Sharing out the kinetic energy in Li₄H₃¹⁴⁺ as a piece of the triangular lattice

Nuclei 1–7, of charges 1, 3, 3, 1, 3, 3, 1, are fixed in the xy plane at (0,2), (1,1), (2,0), (3,1), (4,0), (5,1) and (6,2), with x in units of 0.3 and y in units of 0.3√3. An electron in ℝ³, at distances r₁, …, r₇ from them, has H = −½Δ − 1/r₁ − 3/r₂ − 3/r₃ − 1/r₄ − 3/r₅ − 3/r₆ − 1/r₇ in atomic units. How well do fragments of fewer than 7 nuclei bound its ground energy E from below?

Bounds are rounded outwards (lower ones down, upper ones up). Gaps, and the percentages of them closed, come from the printed bounds.

The point group C₂v makes the sites within {1,7}, {2,6} and {3,5} equivalent. The distances are
site | to 1 | to 2 | to 3 | to 4 | to 5 | to 6 | to 7
1 | 0 | 0.6 | 1.2 | 1.04 | 1.59 | 1.59 | 1.8
2 | 0.6 | 0 | 0.6 | 0.6 | 1.04 | 1.2 | 1.59
3 | 1.2 | 0.6 | 0 | 0.6 | 0.6 | 1.04 | 1.59
4 | 1.04 | 0.6 | 0.6 | 0 | 0.6 | 0.6 | 1.04

If H is an average of Hamiltonians with charges on fewer sites, E is at least the average of their ground energies, since H's ground state is a trial state for each of these fragments. If each fragment's weight is shared among its images under C₂v, it's enough to match the total charges 2 on {1,7}, 6 on {2,6}, 6 on {3,5} and 1 on {4}. Single atoms do best with charge 15 each and the weights 2/15, 2/5, 2/5 and 1/15, which gives E ≥ −112.5. For more sites, a search with linear programs picks weights, and charges in steps of 1. Beyond pairs it skips some sets of sites, favouring the most spread out. Pairs are certified in spheroidal coordinates, larger fragments by Birman–Schwinger.

With nearest-neighbour pairs:
−½Δ − 7/r₁ − 7/r₂ (sites 0.6 apart) ≥ −38.18, weight 2/7
−½Δ − 7/r₂ − 7/r₃ (sites 0.6 apart) ≥ −38.18, weight 1/14
−½Δ − 8/r₂ − 8/r₃ ≥ −47.13, weight 7/16
−½Δ − 7/r₃ − 7/r₄ (sites 0.6 apart) ≥ −38.18, weight 1/7
−½Δ − 8/r₃ − 8/r₅ (sites 0.6 apart) ≥ −47.13, weight 1/16
The charges add up: (2/7)(7) = 2 on {1,7}; (2/7)(7) + (1/14)(7) + (7/16)(8) = 6 on {2,6}; (1/14)(7) + (7/16)(8) + (1/7)(7) + (1/16)(16) = 6 on {3,5}; (1/7)(7) = 1 on {4}. So E ≥ −(2/7)(38.18) − (1/14)(38.18) − (7/16)(47.13) − (1/7)(38.18) − (1/16)(47.13) ≥ −42.66.

With all pairs:
−½Δ − 8/r₁ − 8/r₄ (sites 1.04 apart) ≥ −39.83, weight 1/8
−½Δ − 7/r₁ − 7/r₅ (sites 1.59 apart) ≥ −28.93, weight 1/7
−½Δ − 7/r₂ − 7/r₅ (sites 1.04 apart) ≥ −31.46, weight 2/7
−½Δ − 8/r₂ − 8/r₅ ≥ −39.83, weight 3/8
−½Δ − 7/r₂ − 7/r₆ (sites 1.2 apart) ≥ −30.43, weight 1/14
The charges add up: (1/8)(8) + (1/7)(7) = 2 on {1,7}; (2/7)(7) + (3/8)(8) + (1/14)(14) = 6 on {2,6}; (1/7)(7) + (2/7)(7) + (3/8)(8) = 6 on {3,5}; (1/8)(8) = 1 on {4}. So E ≥ −(1/8)(39.83) − (1/7)(28.93) − (2/7)(31.46) − (3/8)(39.83) − (1/14)(30.43) ≥ −35.21.

With triples:
−½Δ − 5/r₁ − 5/r₃ − 5/r₆ (sites 1.2, 1.59, 1.04 apart) ≥ −21.93, weight 2/5
−½Δ − 5/r₂ − 4/r₃ − 5/r₅ (sites 0.6, 1.04, 0.6 apart) ≥ −26.74, weight 1/35
−½Δ − 4/r₂ − 4/r₃ − 5/r₆ (sites 0.6, 1.2, 1.04 apart) ≥ −21.09, weight 4/35
−½Δ − 5/r₂ − 5/r₃ − 6/r₆ ≥ −28.49, weight 9/35
−½Δ − 5/r₃ − 5/r₄ − 5/r₅ (sites 0.6, 0.6, 0.6 apart) ≥ −33.13, weight 1/5
The charges add up: (2/5)(5) = 2 on {1,7}; (2/5)(5) + (1/35)(5) + (4/35)(9) + (9/35)(11) = 6 on {2,6}; (2/5)(5) + (1/35)(9) + (4/35)(4) + (9/35)(5) + (1/5)(10) = 6 on {3,5}; (1/5)(5) = 1 on {4}. So E ≥ −(2/5)(21.93) − (1/35)(26.74) − (4/35)(21.09) − (9/35)(28.49) − (1/5)(33.13) ≥ −25.90.

With quadruples:
−½Δ − 1/r₁ − 5/r₃ − 4/r₄ − 5/r₆ (sites 1.2, 1.04, 1.59, 0.6, 1.04, 0.6 apart) ≥ −27.61, weight 4/21
−½Δ − 4/r₁ − 5/r₃ − 4/r₅ − 5/r₆ (sites 1.2, 1.59, 1.59, 0.6, 1.04, 0.6 apart) ≥ −29.65, weight 46/273
−½Δ − 5/r₁ − 4/r₃ − 3/r₅ − 4/r₆ ≥ −22.77, weight 62/273
−½Δ − 4/r₂ − 4/r₃ − 5/r₆ (sites 0.6, 1.2, 1.04 apart) ≥ −21.09, weight 100/273
−½Δ − 5/r₃ − 5/r₄ − 5/r₅ (sites 0.6, 0.6, 0.6 apart) ≥ −33.13, weight 1/21
The charges add up: (4/21)(1) + (46/273)(4) + (62/273)(5) = 2 on {1,7}; (4/21)(5) + (46/273)(5) + (62/273)(4) + (100/273)(9) = 6 on {2,6}; (4/21)(5) + (46/273)(9) + (62/273)(7) + (100/273)(4) + (1/21)(10) = 6 on {3,5}; (4/21)(4) + (1/21)(5) = 1 on {4}. So E ≥ −(4/21)(27.61) − (46/273)(29.65) − (62/273)(22.77) − (100/273)(21.09) − (1/21)(33.13) ≥ −24.73.

All 7 nuclei together, with 12 Sturmian shells each, give −22.376 ≤ E ≤ −22.324 in 2.9 s. Gaps are measured from −22.324.
fragments | site sets tried | lower | gap/(−E) | previous gap closed | added time
atoms | 4 | −112.5 | 404% | – | –
nearest-neighbour pairs | 5 | −42.66 | 91% | 77% | 0.1 s
all pairs | 12 | −35.21 | 58% | 37% | 0.3 s
triples | 13 | −25.90 | 16% | 72% | 15 s
quadruples | 11 | −24.73 | 11% | 33% | 25 s

By weight, the chosen pairs are 1.13 apart, against 1.02 over all 21 pairs. Searching again without one pair and its equivalents takes −35.21 to −36.78 for {2,5}, −35.62 for {1,4}, −35.40 for {1,5} and −35.29 for {2,6}. The pair bound lets each fragment choose its own state, with these uncertified moments:
state | ⟨−½Δ⟩ | ⟨1/r⟩ at 1,7 | ⟨1/r⟩ at 2,6 | ⟨1/r⟩ at 3,5 | ⟨1/r⟩ at 4
{1,4}, charges 8, 8 | 31.3 | 4.45 | – | – | 4.45
{1,5}, charges 7, 7 | 24.4 | 3.81 | – | 3.81 | –
{2,5}, charges 7, 7 | 23.5 | – | 3.92 | 3.92 | –
{2,5}, charges 8, 8 | 31.3 | – | 4.45 | 4.45 | –
{2,6}, charges 7, 7 | 24.0 | – | 3.89 | – | –
all 7 | 5.8 | 0.840 | 1.62 | 2.44 | 2.19
On average they pay 27.6 of kinetic energy for 62.8 of attraction, where the real state pays 5.8 for 28.1.